The Ising ferromagnet in a field on a three-dimensional net with coordination 2, 5 and 6, from its Lee–Yang zeros

The infinite net has sites A, B, C and D in each cell (r₁,r₂,r₃). The bonds are A–A(0,0,1), A–B, A–D, A–D(0,−1,0), B–B(0,0,1), B–C(1,0,0), B–D, C–D, D–D(0,0,1) and their translates, where a bare letter means cell 0. Relative to all spins up, each bond of unlike spins has weight u = e^(−2βJ) = 2/3, and each down spin z = e^(−2βh) = 1/3. Bound p = lim (ln Z)/N per site.

Bounds are rounded outwards (lower ones down, upper ones up), and the table's gaps come from the printed numbers.

By Lee and Yang all zeros lie at z = e^(iθ), so p is the mean of g(x) = ½ ln(4/9 + (1/3)x) over x = 2 − 2cos θ in [0, 4], and g's derivatives alternate in sign. The cluster expansion p = Σ bₖzᵏ gives cₖ = ⟨cos kθ⟩ = −k bₖ, and then ⟨x⟩ = 2 − 2c₁, ⟨x²⟩ = 6 − 8c₁ + 2c₂, and so on.

A cell has one site of coordination 2, two sites of coordination 5 and one site of coordination 6, nine bonds, one triangle and four four-rings. Expanding the density of down spins on Weitz's tree of self-avoiding walks gives, per cell of four sites:
4b₁ = u² + 2u⁵ + u⁶, so c₁ = −145/729
4b₂ = −(1/2)u⁴ + u⁵ + u⁶ − u⁷ + 2u⁸ + 3u⁹ − 3u¹⁰ − 3u¹¹ − (3/2)u¹², so c₂ ≈ −0.06000
4b₃ = (1/3)u⁶ − u⁷ + 2u⁸ + 6u⁹ − 3u¹⁰ − 4u¹¹ + 8u¹² − 6u¹³ − 20u¹⁴ − (13/3)u¹⁵ + 10u¹⁶ + 10u¹⁷ + (10/3)u¹⁸, so c₃ ≈ −0.06497
4b₄ = (3/4)u⁸ + 2u⁹ − (5/2)u¹⁰ − u¹¹ + (49/2)u¹² + 3u¹³ − (105/2)u¹⁴ − 4u¹⁵ + 25u¹⁶ − 62u¹⁷ − (67/2)u¹⁸ + 89u¹⁹ + (195/2)u²⁰ + 9u²¹ − (103/2)u²² − 36u²³ − (35/4)u²⁴, so c₄ ≈ −0.05477
4b₅ = −(4/5)u¹⁰ + 2u¹¹ + 16u¹² + 5u¹³ − 39u¹⁴ + 49u¹⁵ + 88u¹⁶ − 255u¹⁷ − 248u¹⁸ + 298u¹⁹ + 147u²⁰ − 237u²¹ + 280u²² + 623u²³ − 26u²⁴ − (3413/5)u²⁵ − 501u²⁶ + 64u²⁷ + 259u²⁸ + 134u²⁹ + (126/5)u³⁰, so c₅ ≈ −0.03939
The next cₖ are about −0.0400, −0.0303, −0.0254, −0.0184.

For k = 0, 1, …, the moments mₖ = ⟨xᵏ⟩ begin 1, 1748/729, 1323506/177147, then about 25.3771, 89.8474, 325.971. The means of (4 − x)xᵏ begin 1168/729, 375550/177147, then about 4.50784, 11.6609, 33.4184. These means, and the rules and series below, use the unrounded cₖ.

A Gauss, Radau or Lobatto rule replaces the spectrum by a few weighted nodes with the same moments up to order K, fixing none, one or both ends of x's range as nodes. The others are the roots of a polynomial that is orthogonal under the weight which vanishes at those ends. The rule integrates a Hermite interpolant of g, whose remainder has one sign, so rules with a node at 0 give lower bounds and the others upper bounds.
K = 1: Lobatto gives (292/729) g(0) + (437/729) g(4) ≈ −0.162 + 0.172, so p ≥ 0.010.
   Gauss gives g(1748/729), so p ≤ 0.110.
K = 2: Radau gives 0.23045 g(0) + 0.7695 g(3.116) ≈ −0.0934 + 0.1516, so p ≥ 0.058.
   Radau gives 0.5985 g(1.323) + 0.4015 g(4) ≈ −0.0364 + 0.1155, so p ≤ 0.080.
K = 3: Lobatto gives 0.1513 g(0) + 0.53212 g(2.1263) + 0.3166 g(4) ≈ −0.06135 + 0.03793 + 0.09108, so p ≥ 0.0676.
   Gauss, from the roots of x² − 4.3342x + 2.9214, gives 0.41343 g(0.83484) + 0.58657 g(3.4994) ≈ −0.06713 + 0.13984, so p ≤ 0.0728.
K = 4: Radau, from the roots of x² − 5.13686x + 5.42229, gives 0.1063 g(0) + 0.399628 g(1.48467) + 0.49408 g(3.6522) ≈ −0.04310 − 0.01251 + 0.12548, so p ≥ 0.0698.
   Radau, from the roots of x² − 3.3454x + 1.6130, gives 0.30983 g(0.5842) + 0.43904 g(2.761) + 0.25113 g(4) ≈ −0.0693 + 0.0683 + 0.0722, so p ≤ 0.0712.

Gaps are relative to the last row's midpoint, p ≈ 0.0706.
K | p ≥ | p ≤ | gap/p
5 | 0.07043 | 0.07080 | 0.52%
6 | 0.070590 | 0.070690 | 0.14%
7 | 0.070632 | 0.070661 | 0.041%
8 | 0.0706444 | 0.0706527 | 0.012%
9 | 0.0706478 | 0.0706503 | 0.0035%
These rules and 9 exact moments took 5 s. The cluster expansion begins with about 0.066301 + 0.0033331 + 0.00080214 + 0.00016905 ≈ 0.07061. Over a range of z, K = 8 gives:
z | p ≥ | p ≤
1/10 | 0.020213 | 0.020214
1/4 | 0.052001 | 0.052003
1/3 | 0.070644 | 0.070653
1/2 | 0.11074 | 0.11102
3/4 | 0.1779 | 0.1858
9/10 | 0.211 | 0.246

The magnetization is M = ⟨(8/9)/(4/9 + (1/3)x)⟩. That function's derivatives have the opposite signs, so the K = 9 rules swap sides and give 0.847410 ≤ M ≤ 0.847458. Using only |cₖ| ≤ 1 beyond order 9 would leave a gap of 4.9×10⁻⁶ in p, 2.0 times the one in the row K = 9.